Rydberg blockade on a king's graph with vacancies (11 atoms), at detuning Δ = 1

11 atoms sit on a square grid of spacing 1 (dots are empty):
  1  2  .  3
  .  .  4  .
  .  5  6  7
  8  9 10 11
A radius of 1.6 blockades 19 pairs: 1–2, 2–4, 3–4, 4–5, 4–6, 4–7, 5–6, 5–8, 5–9, 5–10, 6–7, 6–9, 6–10, 6–11, 7–10, 7–11, 8–9, 9–10, 10–11. No such pair may be doubly excited. In units of half the Rabi frequency, H = −Σ σˣᵢ − Δk on the allowed configurations, where k counts excited atoms and Δ = 1. Bound the lowest energy E₀.

Bounds, including those on Hψ/ψ, ⟨k⟩ and the cliques' levels, are rounded outwards (lower ones down, upper ones up). Widths come from the printed bounds.

Keeping the blockade only inside the cliques {1,2}, {3,4}, {5,8,9}, {6,7,10,11} enlarges the space, which can only lower the energy. Each clique is then a superatom whose drive grows as √size, with lowest level −(1 + √(1 + 4×4))/2 > −2.562, −(1 + √(1 + 4×3))/2 > −2.303 and −(1 + √(1 + 4×2))/2 = −2, so E₀ ≥ −2.562 − 2.303 − 2×2 = −8.865.

Off-diagonal elements are ≤ 0, so E₀ ≥ min Hψ/ψ for any ψ > 0 (Barta). The N(k) configurations with k excitations leave at most F(k) atoms free to be excited. Take ψ = 0.75ᵏ. Then Hψ/ψ (last column) is lowest for an excited set that leaves the most free:
k | N | such a set | its free atoms | F | −k/0.75 − k − 0.75F ≥
0 | 1 | {} | {1…11} | 11 | −8.25
1 | 11 | {1} | {3…11} | 9 | −9.09
2 | 36 | {1,3} | {5…11} | 7 | −9.92
3 | 45 | {1,3,8} | {6,7,10,11} | 4 | −10
4 | 19 | {1,3,5,7} | {} | 0 | −9.34
So this ψ gives E₀ ≥ −10.00. From above, ψ = 0.9ᵏ weights the rows by N×0.81ᵏ ≈ 1, 8.91, 23.6, 23.9, 8.18. The unrounded weights give ⟨k⟩ ≥ 2.447, so E₀ ≤ −(1 + 2/0.9)⟨k⟩ ≤ −7.88.

Now let ψ be any function of k. Barta gives E₀ ≥ −9.73 if every ratio r(k) = ψ(k+1)/ψ(k) has F(k)r(k) ≤ 9.73 − k − k/r(k−1). Rounding each down:
  r(0) = 9.73/11 → 0.884
  r(1) = (9.73 − 1 − 1/0.884)/9 → 0.844
  r(2) = (9.73 − 2 − 2/0.844)/7 → 0.765
  r(3) = (9.73 − 3 − 3/0.765)/4 → 0.702
and finally 9.73 − 4 − 4/0.702 ≈ 0.032 ≥ 0. This is a tridiagonal eigenproblem with squared off-diagonals (k+1)F(k) = 11, 18, 21, 16. Rayleigh's upper bound replaces F(k) by its mean (k+1)N(k+1)/N(k), giving 11, 2²×36/11 ≈ 13.1, 3²×45/36 ≈ 11.3, 4²×19/45 ≈ 6.76.

Or each excited atom brings its own factor:
atoms | neighbours | factor | true occupation ≈
1 | 1: {2} | 1 | 0.38
3 | 3: {4} | 1.01 | 0.65
2 | 2: {1,4} | 1 | 0.28
8 | 8: {5,9} | 0.85 | 0.38
11 | 11: {6,7,10} | 0.71 | 0.26
7 | 7: {4,6,10,11} | 0.7 | 0.20
9 | 9: {5,6,8,10} | 0.71 | 0.13
4 | 4: {2,3,5,6,7} | 0.98 | 0.04
5 | 5: {4,6,8,9,10} | 0.7 | 0.11
10 | 10: {5,6,7,9,11} | 0.61 | 0.08
6 | 6: {4,5,7,9,10,11} | 0.59 | 0.07
Of the 112 configurations, none is worse than the first of these three:
  {3,6,8} excited, {1,2} free: −3 − 1/1.01 − 1/0.59 − 1/0.85 − 2×1 ≥ −8.862
  {2,3,6,8} excited, none free: −4 − 1/1 − 1/1.01 − 1/0.59 − 1/0.85 ≥ −8.862
  {1,3,6,8} excited, none free: −4 − 1/1 − 1/1.01 − 1/0.59 − 1/0.85 ≥ −8.862
So E₀ ≥ −8.862, against −10.00 with one factor.

Barta's and Rayleigh's bounds, each optimized separately, with parameters counted after symmetry and widths relative to the 4.2431 that driving provably gains below −4:
  ψ(k), from the two tridiagonal eigenvalues (4 parameters): [−9.7216, −7.9090], 43%
  a factor per excited atom (11 parameters): [−8.8505, −8.2139], 15%
  × a function of k (14 parameters): [−8.7844, −8.2157], 13%
  × a factor per free atom (21 parameters): [−8.3844, −8.2411], 3.4%
  × pair factors at distance 2 in the blockade graph (35 parameters): [−8.3356, −8.2415], 2.2%
  eigenvector (all 112 configurations): [−8.2432, −8.2431]

Elsewhere ψ(k) gives [−2.47, −2.25] at Δ = −4, [−7.27, −5.79] at Δ = 0, [−12.60, −10.72] at Δ = 2 and [−80.79, −80.33] at Δ = 20. For large Δ the ends approach −4Δ − 16/Δ and −4Δ − 6.76/Δ.